Temple's inequality for hard-core bosons on a graph of seven sites and twelve bonds

The bonds ⟨ij⟩ are 1–2, 1–3, 1–4, 2–5, 2–6, 3–6, 3–7, 4–5, 4–7, 5–6, 5–7, 6–7. N bosons, at most one to a site, have H = Σ [V nᵢnⱼ − t(bᵢ†bⱼ + bⱼ†bᵢ)]. Enclose the lowest eigenvalue E₀ for
  (a) N = 2; t = 3; V = −4 on 1–2, 1–3, 1–4 and 8 elsewhere
  (b) N = 2; t = 3 on 5–6, 5–7, 6–7 and 1 elsewhere; V = 2 on 1–2, 1–3, 1–4 and −2 elsewhere
  (c) N = 2; t = 1; V = 1

Bounds on energies and overlaps are rounded outwards (lower ones down, upper ones up). Percentages come from the rounded numbers as printed.

(a) No off-diagonal element is positive, so by Perron–Frobenius some ground state is nonnegative and has every symmetry. Up to the site permutations (2 3 4)(5 6 7) and (2 3)(5 7), the amplitudes (with their weights) are ψ₁ on 1100000 (3), ψ₂ on 1000100 (3), ψ₃ on 0110000 (3), ψ₄ on 0100100 (6), ψ₅ on 0100001 (3), ψ₆ on 0000110 (3). The weight w counts the configurations that share an amplitude. H is symmetric for the squared norm Σ wψ², and ⟨H⟩ = Σ wψ(Hψ)/Σ wψ². On the amplitudes, H acts as
  (Hψ)₁ = −4ψ₁ − 6ψ₂ − 6ψ₃
  (Hψ)₂ = −6ψ₁ − 6ψ₂ − 6ψ₄ − 3ψ₅
  (Hψ)₃ = −6ψ₁ − 6ψ₄ − 6ψ₅
  (Hψ)₄ = −3ψ₂ − 3ψ₃ + 5ψ₄ − 3ψ₅ − 3ψ₆
  (Hψ)₅ = −3ψ₂ − 6ψ₃ − 6ψ₄ − 6ψ₆
  (Hψ)₆ = −6ψ₄ − 6ψ₅ + 2ψ₆

Delete row and column 2. What is left maps (3, 4, 2, 4, 3) to (−36, −54, −23, −54, −30), so none of its levels is below the smallest entry-by-entry ratio of the second vector to the first (Barta). By interlacing, the second level of these equations is at least β = −27/2. Then ⟨(H − E₀)(H − β)⟩ ≥ 0 gives E₀ ≥ ⟨H⟩ − σ²/(β − ⟨H⟩), for a state of variance σ² with ⟨H⟩ < β (Temple), while E₀ ≤ ⟨H⟩.

ψ = (2, 2, 2, 1, 2, 1) has Hψ = (−32, −36, −30, −16, −30, −16), and
  ⟨ψ|ψ⟩ = 12 + 12 + 12 + 6 + 12 + 3 = 57
  ⟨ψ|Hψ⟩ = −192 − 216 − 180 − 96 − 180 − 48 = −912
  ⟨Hψ|Hψ⟩ = 3072 + 3888 + 2700 + 1536 + 2700 + 768 = 14664
So ⟨H⟩ = −912/57 = −16 and σ² = 14664/57 − (912/57)² ≈ 1.2632. In terms of the three sums, Temple's bound is (β⟨ψ|Hψ⟩ − ⟨Hψ|Hψ⟩)/(β⟨ψ|ψ⟩ − ⟨ψ|Hψ⟩), so E₀ ≥ [−(27/2)·(−912) − 14664]/[−(27/2)·57 + 912] = −1568/95 ≥ −16.5053.

ψ = (12, 14, 11, 6, 11, 6) has Hψ = (−198, −225, −174, −96, −180, −90), and
  ⟨ψ|ψ⟩ = 432 + 588 + 363 + 216 + 363 + 108 = 2070
  ⟨ψ|Hψ⟩ = −7128 − 9450 − 5742 − 3456 − 5940 − 1620 = −33336
  ⟨Hψ|Hψ⟩ = 117612 + 151875 + 90828 + 55296 + 97200 + 24300 = 537111
So ⟨H⟩ = −33336/2070 = −1852/115 ≤ −16.1043 and σ² = 537111/2070 − (33336/2070)² ≈ 0.1239. Then E₀ ≥ [−(27/2)·(−33336) − 537111]/[−(27/2)·2070 + 33336] = −9675/599 ≥ −16.1520. This state's squared overlap with the ground state is at least (β − ⟨H⟩)/(β − E₀) (Eckart), and so by the lower bound at least 0.982.

Hence −16.1520 ≤ E₀ ≤ −16.1043, a gap of 0.39% of the trial energy's depth below the best unsymmetrized configuration (at −4). Numerically (uncertified) E₀ ≈ −16.1114, so the lower bound has 85% of the slack.

(b) Now
  (Hψ)₁ = 2ψ₁ − 2ψ₂ − 2ψ₃
  (Hψ)₂ = −2ψ₁ − 6ψ₂ − 2ψ₄ − ψ₅
  (Hψ)₃ = −2ψ₁ − 2ψ₄ − 2ψ₅
  (Hψ)₄ = −ψ₂ − ψ₃ − 5ψ₄ − 3ψ₅ − ψ₆
  (Hψ)₅ = −ψ₂ − 2ψ₃ − 6ψ₄ − 2ψ₆
  (Hψ)₆ = −2ψ₄ − 2ψ₅ − 8ψ₆

Delete row and column 4. What is left maps (1, 2, 1, 2, 5) to (−4, −16, −6, −14, −44), so β = −44/5.

ψ = (0, 2, 1, 3, 3, 4) has Hψ = (−6, −21, −12, −31, −30, −44), and
  ⟨ψ|ψ⟩ = 12 + 3 + 54 + 27 + 48 = 144
  ⟨ψ|Hψ⟩ = −126 − 36 − 558 − 270 − 528 = −1518
  ⟨Hψ|Hψ⟩ = 108 + 1323 + 432 + 5766 + 2700 + 5808 = 16137
So ⟨H⟩ = −1518/144 = −253/24 ≤ −10.5416 and σ² = 16137/144 − (1518/144)² ≈ 0.9358. Then E₀ ≥ [−(44/5)·(−1518) − 16137]/[−(44/5)·144 + 1518] = −421/38 ≥ −11.0790.

ψ = (2, 7, 4, 10, 10, 15) has Hψ = (−18, −76, −44, −106, −105, −160), and
  ⟨ψ|ψ⟩ = 12 + 147 + 48 + 600 + 300 + 675 = 1782
  ⟨ψ|Hψ⟩ = −108 − 1596 − 528 − 6360 − 3150 − 7200 = −18942
  ⟨Hψ|Hψ⟩ = 972 + 17328 + 5808 + 67416 + 33075 + 76800 = 201399
So ⟨H⟩ = −18942/1782 = −287/27 ≤ −10.6296 and σ² = 201399/1782 − (18942/1782)² ≈ 0.0295. Then E₀ ≥ [−(44/5)·(−18942) − 201399]/[−(44/5)·1782 + 18942] = −5259/494 ≥ −10.6458. This state's squared overlap with the ground state is at least 0.991.

Hence −10.6458 ≤ E₀ ≤ −10.6296, a gap of 0.19% of the trial energy's depth below the best unsymmetrized configuration (at −2). Numerically E₀ ≈ −10.6319, so the lower bound has 86% of the slack.

(c) Now
  (Hψ)₁ = ψ₁ − 2ψ₂ − 2ψ₃
  (Hψ)₂ = −2ψ₁ − 2ψ₂ − 2ψ₄ − ψ₅
  (Hψ)₃ = −2ψ₁ − 2ψ₄ − 2ψ₅
  (Hψ)₄ = −ψ₂ − ψ₃ − ψ₅ − ψ₆
  (Hψ)₅ = −ψ₂ − 2ψ₃ − 2ψ₄ − 2ψ₆
  (Hψ)₆ = −2ψ₄ − 2ψ₅ − ψ₆

Delete row and column 5. What is left maps (3, 5, 3, 3, 2) to (−13, −22, −12, −10, −8), so β = −22/5.

ψ = (2, 4, 3, 3, 4, 3) has Hψ = (−12, −22, −18, −14, −22, −17), and
  ⟨ψ|ψ⟩ = 12 + 48 + 27 + 54 + 48 + 27 = 216
  ⟨ψ|Hψ⟩ = −72 − 264 − 162 − 252 − 264 − 153 = −1167
  ⟨Hψ|Hψ⟩ = 432 + 1452 + 972 + 1176 + 1452 + 867 = 6351
So ⟨H⟩ = −1167/216 = −389/72 ≤ −5.4027 and σ² = 6351/216 − (1167/216)² ≈ 0.2128. Then E₀ ≥ [−(22/5)·(−1167) − 6351]/[−(22/5)·216 + 1167] = −2027/361 ≥ −5.6150.

ψ = (7, 12, 10, 8, 12, 9) has Hψ = (−37, −66, −54, −43, −66, −49), and
  ⟨ψ|ψ⟩ = 147 + 432 + 300 + 384 + 432 + 243 = 1938
  ⟨ψ|Hψ⟩ = −777 − 2376 − 1620 − 2064 − 2376 − 1323 = −10536
  ⟨Hψ|Hψ⟩ = 4107 + 13068 + 8748 + 11094 + 13068 + 7203 = 57288
So ⟨H⟩ = −10536/1938 = −1756/323 ≤ −5.4365 and σ² = 57288/1938 − (10536/1938)² ≈ 0.0045. Then E₀ ≥ [−(22/5)·(−10536) − 57288]/[−(22/5)·1938 + 10536] = −506/93 ≥ −5.4409. This state's squared overlap with the ground state is at least 0.995.

Hence −5.4409 ≤ E₀ ≤ −5.4365, a gap of 0.081% of the trial energy's depth below the best unsymmetrized configuration (at 0). Numerically E₀ ≈ −5.43723, so the lower bound has 83% of the slack.